The order of the levels of a one-electron model of Zn

In the continuum in three dimensions, H = −½∇² + V(r) in atomic units, with V(r) = −(1 + 29/(1 + 2.9(e^(1.4r) − 1)))/r. The parameters are round model values. A level's label starts with its number of radial nodes plus ℓ + 1. In what order do the bound levels come, as 30 spin-½ particles fill them, and how short a proof does each step have?

Bounds are rounded outwards (lower ones down, upper ones up), and each staircase's heights away from the curve that it bounds, sometimes with an extra margin. Gaps between levels come from the printed numbers.

At a fixed energy ε, w = √r times the radial function obeys w″ = Qw in the variable ln r, with Q = (ℓ + ½)² + 2r²(V − ε). By Sturm's theorem its zeros count the sector's levels below ε, and raising Q can only remove zeros. So a staircase above Q can prove that one level is below ε, and a staircase below Q that the next is above. The table lists consecutive levels from a validated integration, with the running number of states. It then gives the gap to the next level, between the middles of their intervals and relative to the lower one's binding energy, a separating ε, and the fewest steps found for the two staircases, with at most 60 each and round radii.

level | E between | states | gap | ε | steps
1s | −348.8 and −348.7 | 2 | 88% | −134 | 5 + 4
2s | −42.06 and −42.05 | 4 | 11% | – | none found
2p | −37.36 and −37.35 | 10 | 86% | −21 | 7 + 6
3s | −5.311 and −5.310 | 12 | 29% | – | none found
3p | −3.754 and −3.753 | 18 | 74% | −2 | 14 + 6
3d | −0.9889 and −0.9888 | 28 | 58% | −0.7 | 24 + 27
4s | −0.4176 and −0.4175 | 30 | 55% | −0.26 | 29 + 30
4p | −0.1877 and −0.1876 | 36 | 47% | −0.13 | 20 + 24
5s | −0.1004 and −0.1003 | 38 | 33% | – | none found
5p | −0.06707 and −0.06706 | 44 | – | – | –
In this model the 30 particles close the 4s shell, at least 0.229 below 4p.

Three of these pairs of staircases are written out below. On a step of height ±k², let a be k times its length in ln r. Then y = w′/w becomes k(y + k tanh a)/(k + y tanh a) for +k², and k(y − k tan a)/(k + y tan a) for −k². A finite first step starts w at y = k, and the last step adds a zero if it's entered with y < −k. A wall is an infinitely high step, which starts w at zero or ends the count. Each row gives the radius where a step ends, its height (proved in interval arithmetic), a, the new y and the zeros so far. The proof itself uses unrounded a and y.

For 2p < −21, Q = 2.25 − 2r + 42r² − 580r/(29e^(1.4r) − 19), and a staircase above Q must give at least one zero:
r | height | a | y | zeros
0.045 | 2.26 | – | 1.503 | 0
0.08 | 0.05 | 0.1287 | 0.8235 | 0
0.12 | −1.09 | 0.4233 | 0.2605 | 0
0.27 | −1.93 | 1.127 | −1.907 | 0
0.38 | 0.3 | 0.1872 | −5.075 | 0
0.69 | 13.87 | 2.222 | 4.342 | 1
∞ | wall | – | – | 1

For 3s > −21, Q = 0.25 − 2r + 42r² − 580r/(29e^(1.4r) − 19), and a staircase below Q must give at most two zeros:
r | height | a | y | zeros
0.0032 | 0.06 | – | 0.2449 | 0
0.009 | −0.27 | 0.5373 | −0.05046 | 0
0.0175 | −0.72 | 0.5643 | −0.6105 | 0
0.032 | −1.41 | 0.7167 | −2.979 | 0
0.48 | −4.47 | 5.725 | −0.8837 | 2
∞ | 1.59 | – | k ≈ 1.261 | 2

For 3p < −2, Q = 2.25 − 2r + 4r² − 580r/(29e^(1.4r) − 19), and a staircase above Q must give at least two zeros:
r | height | a | y | zeros
0.031 | 2.26 | – | 1.503 | 0
0.054 | 0.6 | 0.4299 | 1.017 | 0
0.076 | −0.39 | 0.2134 | 0.6518 | 0
0.098 | −1.2 | 0.2785 | 0.2893 | 0
0.125 | −1.89 | 0.3345 | −0.1757 | 0
0.16 | −2.6 | 0.3980 | −0.8947 | 0
0.28 | −3.33 | 1.021 | −19.41 | 0
0.59 | −4.78 | 1.630 | 0.1169 | 1
0.73 | −3.95 | 0.4232 | −0.7581 | 1
0.89 | −2.67 | 0.3238 | −1.548 | 1
1.1 | −0.59 | 0.1627 | −2.501 | 1
1.4 | 2.95 | 0.4142 | −4.258 | 1
2.15 | 14.25 | 1.619 | 17.88 | 2
∞ | wall | – | – | 2

For 3d > −2, Q = 6.25 − 2r + 4r² − 580r/(29e^(1.4r) − 19), and a staircase below Q must give no zeros:
r | height | a | y | zeros
0.13 | 1.28 | – | 1.131 | 0
0.195 | 0.09 | 0.1216 | 0.8017 | 0
0.265 | −0.68 | 0.2529 | 0.4704 | 0
0.77 | −1.22 | 1.178 | −1.083 | 0
1.15 | 0.33 | 0.2304 | −1.663 | 0
∞ | 3.94 | – | k ≈ 1.985 | 0

For 4p < −0.13, Q = 2.25 − 2r + 0.26r² − 580r/(29e^(1.4r) − 19), and a staircase above Q must give at least three zeros:
r | height | a | y | zeros
0.031 | 2.26 | – | 1.503 | 0
0.047 | 0.6 | 0.3224 | 1.087 | 0
0.062 | −0.12 | 0.09595 | 0.8094 | 0
0.079 | −0.72 | 0.2056 | 0.5275 | 0
0.095 | −1.32 | 0.2119 | 0.2551 | 0
0.115 | −1.83 | 0.2585 | −0.09765 | 0
0.14 | −2.4 | 0.3047 | −0.5968 | 0
0.175 | −3.01 | 0.3871 | −1.517 | 0
0.37 | −3.71 | 1.442 | 3.225 | 1
0.86 | −5.68 | 2.010 | −4.415 | 1
1.75 | −3.65 | 1.357 | 1.370 | 2
2.2 | −2.97 | 0.3944 | 0.4902 | 2
2.75 | −2.47 | 0.3507 | −0.07608 | 2
3.6 | −2.04 | 0.3847 | −0.6688 | 2
4.5 | −1.65 | 0.2866 | −1.237 | 2
5.6 | −0.84 | 0.2004 | −1.961 | 2
6.9 | 0.82 | 0.1890 | −3.010 | 2
8.9 | 5.05 | 0.5720 | −6.007 | 2
14.5 | 27.92 | 2.579 | 6.326 | 3
∞ | wall | – | – | 3

For 5s > −0.13, Q = 0.25 − 2r + 0.26r² − 580r/(29e^(1.4r) − 19), and a staircase below Q must give at most four zeros:
r | height | a | y | zeros
0.0015 | 0.16 | – | 0.4000 | 0
0.0037 | 0.03 | 0.1564 | 0.3143 | 0
0.0063 | −0.12 | 0.1844 | 0.2136 | 0
0.0093 | −0.29 | 0.2097 | 0.09122 | 0
0.0125 | −0.47 | 0.2027 | −0.04838 | 0
0.0165 | −0.68 | 0.2289 | −0.2439 | 0
0.0205 | −0.89 | 0.2048 | −0.4648 | 0
0.0255 | −1.14 | 0.2330 | −0.8009 | 0
0.033 | −1.5 | 0.3158 | −1.527 | 0
0.045 | −2.04 | 0.4430 | −4.476 | 0
0.099 | −3.96 | 1.569 | 0.8890 | 1
0.125 | −4.66 | 0.5034 | −0.2444 | 1
0.155 | −5.34 | 0.4971 | −1.589 | 1
0.2 | −6.13 | 0.6311 | −6.401 | 1
1.05 | −8.09 | 4.716 | 1.250 | 3
1.35 | −7.25 | 0.6767 | −0.6649 | 3
2.75 | −6.51 | 1.815 | 4.676 | 4
3.9 | −4.48 | 0.7395 | 0.9105 | 4
5.2 | −3.93 | 0.5703 | −0.2788 | 4
6.2 | −3.2 | 0.3146 | −0.9071 | 4
7.4 | −2.18 | 0.2612 | −1.558 | 4
8.9 | −0.32 | 0.1044 | −2.273 | 4
11 | 3.04 | 0.3694 | −3.071 | 4
∞ | 9.7 | – | k ≈ 3.114 | 4